Effective mass along ∇y from the ground state's density, in a body-centred orthorhombic lattice with space group Immm

In the infinite continuum, H = −∇² + (∇²√ρ)/√ρ has ground state √ρ, where

ρ = 1 − 0.35 C₁ − 0.25 C₂
C₁ = cos x cos y
C₂ = cos x cos z

The coordinates are the phases of the reciprocal basis vectors, in which ∇² = ∂x² + 1.5∂y² + 2∂z². For small k along ∇y the lowest band is φ|k|². Bound φ = m/m*, which is also a mean-field condensate's superfluid fraction at this density.

Bounds are rounded outwards (lower ones down, upper ones up). Percentages come from the printed numbers.

For periodic u, the state √ρ exp(iκ(y + u)) has energy κ²J, where J = ⟨ρ|∇(y + u)|²⟩ is a mean over the cell. The best u is exact to order κ², so φ = min J/1.5. Term by term, 0.4 ≤ ρ ≤ 1.6, so φ ≥ 0.4. By Cauchy–Schwarz, any conserved current also gives a lower bound. A uniform one gives φ ≥ 1/⟨1/ρ⟩ ≥ 0.94, and straight streamlines (Leggett) the mean of each line's harmonic mean, φ ≥ 0.96. At fixed y, ρ averages to 1, so no u(y) improves on φ ≤ 1.

Any u has a residual r = ∇·ρ∇(y + u), and correcting it would lower J by exactly ⟨r (−∇·ρ∇)⁻¹ r⟩. Replacing ρ there by its extremes puts the minimum between J − R/0.4 and J − R/1.6, where R = ⟨r (−∇²)⁻¹ r⟩. These five waves are needed, with −∇²f = tf:

wave | t | mean square
f₁ = cos x sin y | 2.5 | 1/4
f₂ = sin y cos z | 3.5 | 1/4
f₃ = sin 2y | 6 | 1/2
f₄ = cos 2x sin y cos z | 7.5 | 1/8
f₅ = cos 2x sin 2y | 10 | 1/4

∇y·∇C₁ = −1.5 f₁ and ∇y·∇C₂ = 0. So u = 0 has r = 0.525 f₁ and R = 0.525²×(1/4)/2.5 ≈ 0.02756, giving 0.954 ≤ φ ≤ 0.989, which gains nothing from below. Next vary u in f₁.

−∇·(C₁∇f₁) = (3/4) f₃ + (5/4) f₅
−∇·(C₂∇f₁) = (3/4) f₂ + (7/4) f₄

With coefficient c₁, J = 1.5 − 0.2625 c₁ + 0.625 c₁². Near its minimum, u = 0.21 f₁ has J ≈ 1.472438 and
r = 0.039375 f₂ + 0.055125 f₃ + 0.091875 f₄ + 0.091875 f₅.
Then R ≈ 0.000716 (35% from f₃, 29% from f₅, 20% from f₄ and the rest from f₂), so 0.98043 ≤ φ ≤ 0.98133. The best u has the symmetry of ∇y·∇ρ, and all such waves up to a cutoff give:

symmetrized waves in u | J/1.5 ≤ | φ ≥ | φ ≤ | width/(1 − φ) | time
1 with t ≤ 2.5 | 0.98163 | 0.98043 | 0.98133 | 4.8% | 0.9 ms
3 with t ≤ 6 | 0.98138 | 0.98075 | 0.98123 | 2.5% | 0.6 ms
8 with t ≤ 10.5 | 0.981115 | 0.981081 | 0.981106 | 0.13% | 5 ms
18 with t ≤ 22 | 0.9811006 | 0.9810957 | 0.9810994 | 0.020% | 0.9 ms
40 with t ≤ 38 | 0.98109833 | 0.98109822 | 0.98109830 | 0.00042% | 1 ms

So 1.01926585 ≤ m*/m ≤ 1.01926595. Second order in ρ − 1 gives 1 − 0.02756/1.5, which is provably too high, by about 2.8% of 1 − φ. Along ∇x, φ lies in [0.9819, 0.9820], so that direction is lighter. Along ∇z, φ lies in [0.9892, 0.9893], so that direction is lighter.

Changing the modulation gives:

ρ | second order | certified φ
1 − 0.175 C₁ − 0.125 C₂ | 0.9954 | [0.9953, 0.9954]
1 − 0.25 C₂ | 1 | 1
1 − 0.35 C₁ | 0.9816 | [0.9813, 0.9814]